Weighted cluster bounds for the Hubbard model on the Lieb lattice at n = 1

Spin-½ electrons move on an infinite two-dimensional lattice with sites A, B and C in each cell. Each cell's bonds, with the far end's cell offset in brackets, are A–B, A–C, B–A(1,0), C–A(0,1). Coordination numbers are 4 for A, and 2 for B and C.

  H = −Σ_bonds t T_ij + Σ_sites (U/2) q_i²,

with T_ij = Σ_σ (c†_iσ c_jσ + h.c.) and q_i = n_i − 1. Here t = 1 and U = 8. There is n = 1 electron per site, and e is the ground-state energy per site. How well do clusters of 2 to 8 sites, and stars, bound e from below?

Bounds are rounded outwards (lower ones down, upper ones up), and levels are rounded down unless marked “about”. Unless stated otherwise, gaps and percentages come from the printed numbers.

Single bonds. Sharing each site's terms equally among its bonds writes H as a sum of two-site operators h.
  4 per cell (1 = A, 2 = B): h = −T_12 + q_1² + 2 q_2². Its covalent and even ionic singlets form [[0, −2], [−2, 3]]. With N = 0 to 4 electrons the lowest levels are 3, 1.5 − 0.5√5 ≥ 0.3819, −1, 1.5 − 0.5√5 ≥ 0.3819 and 3.
The minima add, so e ≥ 4 × (−1)/3 ≥ −1.3334.

Stars. Give each site its own terms and half of each of its bonds. Its neighbours then enter through a single orbital 2, with hopping ½√(Σt²).
  A: Σt² = 4 × 1², so h = −T_12 + 4 q_1², with lowest levels 4, 2 − √5 ≥ −0.2361, 2 − 2√2 ≥ −0.8285, 2 − √5 ≥ −0.2361 and 4 for N = 0 to 4.
  B and C: Σt² = 2 × 1², so h = −√0.5 T_12 + 4 q_1², with lowest levels 4, 2 − 1.5√2 ≥ −0.1214, 2 − √6 ≥ −0.4495, 2 − 1.5√2 ≥ −0.1214 and 4 for N = 0 to 4.
So e ≥ [−0.8285 + 2 × (−0.4495)]/3 ≥ −0.5759.

Upper bounds come from trial states. Uncorrelated sites, filled at random so as to minimize just the on-site terms, have energy 0. A Hartree–Fock state (local spins up to 0.47, a net spin of 0.17 per site) gives e ≤ −0.3230. Separate strips holding 15/16 of the bonds, in matrix-product states of bond dimension 120, give e ≤ −0.3396. A gap is the distance from a lower bound to −0.3396, relative to the energy 0.3396 gained over the uncorrelated sites.

Anderson's clusters. Averaging a ground state over the lattice's symmetries keeps its energy and gives equivalent terms equal means. The equivalent sites are B ~ C. So if a cluster operator h has the same total coefficient, for each type of term, as one cell of H, then 3e = ⟨h⟩, which is at least the lowest level λ of h over all sectors of particle number and Sᶻ. Particle–hole symmetry makes a chemical potential unnecessary. A cluster's means refer to the lowest state of h, or to a mixture if there are several. The table gives the lower bound on e when each total is shared equally, and when the shares are optimized. Sites are named by position, so B10 is site B of cell (1,0).
row | sites | shape | bonds | largest sector | equal weights | optimized | gap | seconds
(a) | A00 B00 C00 | path | 2 | 9 | −0.8241 | −0.8241 | 143% | <0.1
(b) | A00 B00 A10 | path | 2 | 9 | −0.7334 | −0.7334 | 116% | <0.1
(c) | B01 C10 A11 B11 | star | 3 | 36 | −0.6270 | −0.6270 | 85% | <0.1
(d) | A00 B00 C00 A01 | path | 3 | 36 | −0.8008 | −0.6607 | 95% | <0.1
(e) | B01 C10 A11 B11 C11 | star | 4 | 100 | −0.5156 | −0.5156 | 52% | <0.1
(f) | A01 B01 C10 A11 B11 C11 | tree | 5 | 400 | −0.6196 | −0.4588 | 35% | 0.3
(g) | B00 B01 A10 B10 C10 A11 B11 | tree | 6 | 1225 | −0.5801 | −0.5076 | 49% | 0.7
(h) | A01 B01 A10 C10 A11 B11 C11 | tree | 6 | 1225 | −0.6503 | −0.4391 | 29% | 1
(i) | A00 B00 C00 A01 B01 A10 C10 A11 | 8-ring | 8 | 4900 | −0.5710 | −0.5710 | 68% | 1
(j) | A01 B01 A10 C10 A11 B11 C11 A12 | tree | 7 | 4900 | −0.6536 | −0.4272 | 26% | 9
With equal weights (d), (f), (g), (h), (i) and (j) each lose to some smaller cluster. Optimized, (f) with 6 sites beats every equal-weight row. At equal size, optimized (j) beats (i) despite having fewer bonds.

Number the sites as listed, from 1. Row (d) has bonds 12 13 34. Its optimized weights round to
  h = −0.9 T_12 − 2 T_13 − 1.1 T_34 + 4.22 q_1² − 0.22 q_4² + q_2² + 7 q_3².
With 0, 1, 2, … electrons the lowest levels are about 12.00, 3.82, −0.90, −1.90, −1.982, −1.90, −0.90, 3.82, 12.00. The proved minimum gives e ≥ −1.9821/3 = −0.6607.

Row (f) has bonds 12 24 34 45 46. Its optimized weights round to
  h = −0.56 T_12 − 1.34 T_24 − 2.1(T_34 + T_45 + T_46)/3 − 0.12 q_1² + 4.12 q_4² + 5.77 q_2² + 2.23(q_3² + q_5² + q_6²)/3.
The levels are about 12.00, 5.38, 0.98, −0.08, −0.74, −1.377, −1.376, −1.377, −0.74, −0.08, 0.98, 5.38, 12.00. The proved minimum gives e ≥ −1.3767/3 = −0.4589. A separate certificate, not shown, has less rounded coefficients, and its own minimum over all particle numbers gives −0.4588.

Row (h) has bonds 12 25 34 45 56 57. In its certificate, h is the sum over rows of the coefficient times the average of the operators.
operators | equal share | mean at equal shares (uncertified) | optimized coefficient, rounded
T_ij, total −4:
  T_12, T_34 | 1/3 | 1.19 | −0.65
  T_25, T_45 | 1/3 | 0.55 | −2.06
  T_56, T_57 | 1/3 | 0.83 | −1.29
q_i² on A, total 4:
  q_1², q_3² | 2/3 | 0.11 | −0.11
  q_5² | 1/3 | 0.21 | 4.11
q_i² on B and C, total 8:
  q_2², q_4² | 1/2 | 0.15 | 6.91
  q_6², q_7² | 1/2 | 0.08 | 1.09
The levels are about 12.00, 6.61, 2.62, −0.12, −0.81, −1.295, −1.316, −1.317, −1.316, −1.295, −0.81, −0.12, 2.62, 6.61, 12.00. The proved minimum gives e ≥ −1.3173/3 = −0.4391. Equal weights let ⟨T_12⟩ exceed ⟨T_25⟩ by 0.64, and the optimum brings both to about 0.63.

Reweighting (h) gains 0.2112, or 68% of its gap at equal weights. By the unrounded bounds of separate runs, reweighting only q_i² gives 42% of that gain and only T_ij gives 22%.

The gap 0.0995 of (h) splits among the terms of H by the difference of their uncertified means:
term | coefficient per site | mean in the bound | in the best trial state | part of the gap
T_ij | −4/3 | 0.63353 | 0.47036 | 0.218
q_i² on A | 4/3 | 0.15183 | 0.10395 | −0.064
q_i² on B and C | 8/3 | 0.07622 | 0.05584 | −0.054

Result: −0.4272 ≤ e ≤ −0.3396, a gap of 26%. The lower bound comes from row (j), by a separate certificate that is not shown. The best mean-field energy found, −0.3230, is too high by 0.0166 to 0.1042.